Consistent marginals for the spin-(½, 1) Ising comb with a field along z

Each cell n ∈ ℤ has spins aₙ and bₙ of lengths ½ and 1 (ħ = 1), and

H = Σₙ [aˣₙaˣₙ₊₁ + aˣₙbˣₙ − 0.5 (aᶻₙ + bᶻₙ)].

Bound the ground-state energy per cell, e, by requiring a cluster's density matrix to look translation invariant.

Gaps and percentages come from the printed, rounded numbers, unless stated otherwise.

On the consecutive sites a₁, b₁, a₂, b₂, a₃ (written a₁…a₃), sharing each term equally among its copies gives

K = (1/2) (aˣ₁aˣ₂ + aˣ₂aˣ₃ + aˣ₁bˣ₁ + aˣ₂bˣ₂) − (1/6) (aᶻ₁ + aᶻ₂ + aᶻ₃) − (1/4) (bᶻ₁ + bᶻ₂),

whose translates add up to H. The sectors of K begin at −1.01405 for even parity of the number of steps down from all spins up and −0.999 for odd. So e ≥ −1.0141 (bounds are verified and rounded outwards). Averaged over translations, the true state has the same reduced density matrix (marginal) on a₁b₁a₂ and a₂b₂a₃, and minimizing ⟨K⟩ under that condition raises the bound to −1.0023. To see what matters, each row below requires one more operator to have the same mean on all its copies in the cluster. Each was picked for its gain and simplicity, from up to 13 tried at that step. Any last rows that gained almost nothing are left out.

operator | copies' means in the previous optimal density matrix | e ≥ | part of the full gain so far | lost if only this row is dropped (from unrounded values)
aᶻₙ | 0.21, 0.16, 0.32 | −1.0051 | 76% | 5%
aˣₙaˣₙ₊₁ | −0.205, −0.215 | −1.0033 | 92% | 2%
bʸₙaʸₙ₊₁ | −0.010, −0.034 | −1.0029 | 95% | under 0.1%
aᶻₙbʸₙaʸₙ₊₁ | −0.021, −0.027 | −1.0028 | 96% | 2%
aʸₙbʸₙ | 0.064, 0.056 | −1.0027 | 97% | 0.4%
(bᶻₙ)²aᶻₙ₊₁ | 0.159, 0.162 | −1.0027 | 97% | 0.6%

The multipliers of these conditions add terms that cancel between translates. Rounded, they give the certificate

K′ = 0.68 aˣ₁aˣ₂ + 0.32 aˣ₂aˣ₃ + 0.5 aˣ₁bˣ₁ + 0.5 aˣ₂bˣ₂ − 0.2 aᶻ₁ − 0.24 aᶻ₂ − 0.06 aᶻ₃ − 0.25 bᶻ₁ − 0.25 bᶻ₂ + 0.06 aᶻ₁bʸ₁aʸ₂ − 0.06 aᶻ₂bʸ₂aʸ₃ + 0.02 aʸ₁bʸ₁ − 0.02 aʸ₂bʸ₂ − 0.04 (bᶻ₁)²aᶻ₂ + 0.04 (bᶻ₂)²aᶻ₃.

The multiplier of bʸₙaʸₙ₊₁ rounds to zero. The sectors of K′ begin at −1.0029 for even parity and −1.001 for odd. So e ≥ −1.0029. The last row's −1.0027 uses the multipliers before rounding, and the full −1.0023 uses all the conditions, in separate certificates.

Matrix-product states of bond dimension χ give e ≤ −0.99799 (χ = 2 to 32). The best product state found has −0.99356, so the correlation energy is about 0.00443. The table's three lower bounds impose no condition, equal means for the terms of H, and equal marginals. The gap from the third to −0.99799 is given relative to the correlation energy.

best cluster tried of each length | states | no condition | terms of H | marginals | gap | time
a₁b₁a₂ | 12 | −1.029 | −1.019 | −1.019 | 474% | 0.5 s
a₁…b₂ | 36 | −1.013 | −1.013 | −1.013 | 339% | 0.03 s
a₁…a₃ | 72 | −1.0141 | −1.0032 | −1.0023 | 97% | 0.07 s
a₁…b₃ | 216 | −1.0045 | −1.0019 | −1.0017 | 84% | 0.4 s
a₁…a₄ | 432 | −1.010 | −0.9997 | −0.9993 | 30% | 3 s

Hence −0.9993 ≤ e ≤ −0.99799. The lower bound comes from the marginals on a₁…a₄, by a separate certificate that is not printed. On a₁…a₄, operators outside H close 23% of the gap left at −0.9997.

uncertified mean | optimum on 5 spins | on 7 | trial state
aˣₙaˣₙ₊₁ | −0.213 | −0.216 | −0.220
aˣₙbˣₙ | −0.317 | −0.323 | −0.328
aᶻₙ | 0.189 | 0.175 | 0.166
bᶻₙ | 0.754 | 0.744 | 0.735
bʸₙaʸₙ₊₁ | −0.016 | −0.006 | −0.001
aᶻₙbʸₙaʸₙ₊₁ | −0.021 | −0.009 | −0.003
aʸₙbʸₙ | 0.058 | 0.048 | 0.040
(bᶻₙ)²aᶻₙ₊₁ | 0.159 | 0.141 | 0.129

The optimum has entropy 0.44 bits on a₁…a₃ but 0.97 on a₁b₁a₂, a drop that no translation-invariant state can have. On a₁…a₄ the drop is 0.39 bits.

With coefficient g on O = aᶻₙ + bᶻₙ, equal marginals within a₁…b₃ and freshly optimized trial states with χ ≤ 16 give:

g | e ≥ | e ≤ | product state | gap | ⟨O⟩ at the optimum | in the trial state
−0.25 | −0.817602 | −0.817569 | −0.817251 | 10% | 0.522 | 0.521
−0.5 | −1.0017 | −0.99799 | −0.99356 | 84% | 0.940 | 0.901
−0.75 | −1.279 | −1.264 | −1.241 | 65% | 1.242 | 1.254
−1 | −1.6077 | −1.5989 | −1.5395 | 15% | 1.371 | 1.389
−1.5 | −2.3177 | −2.3138 | −2.2500 | 6.1% | 1.450 | 1.455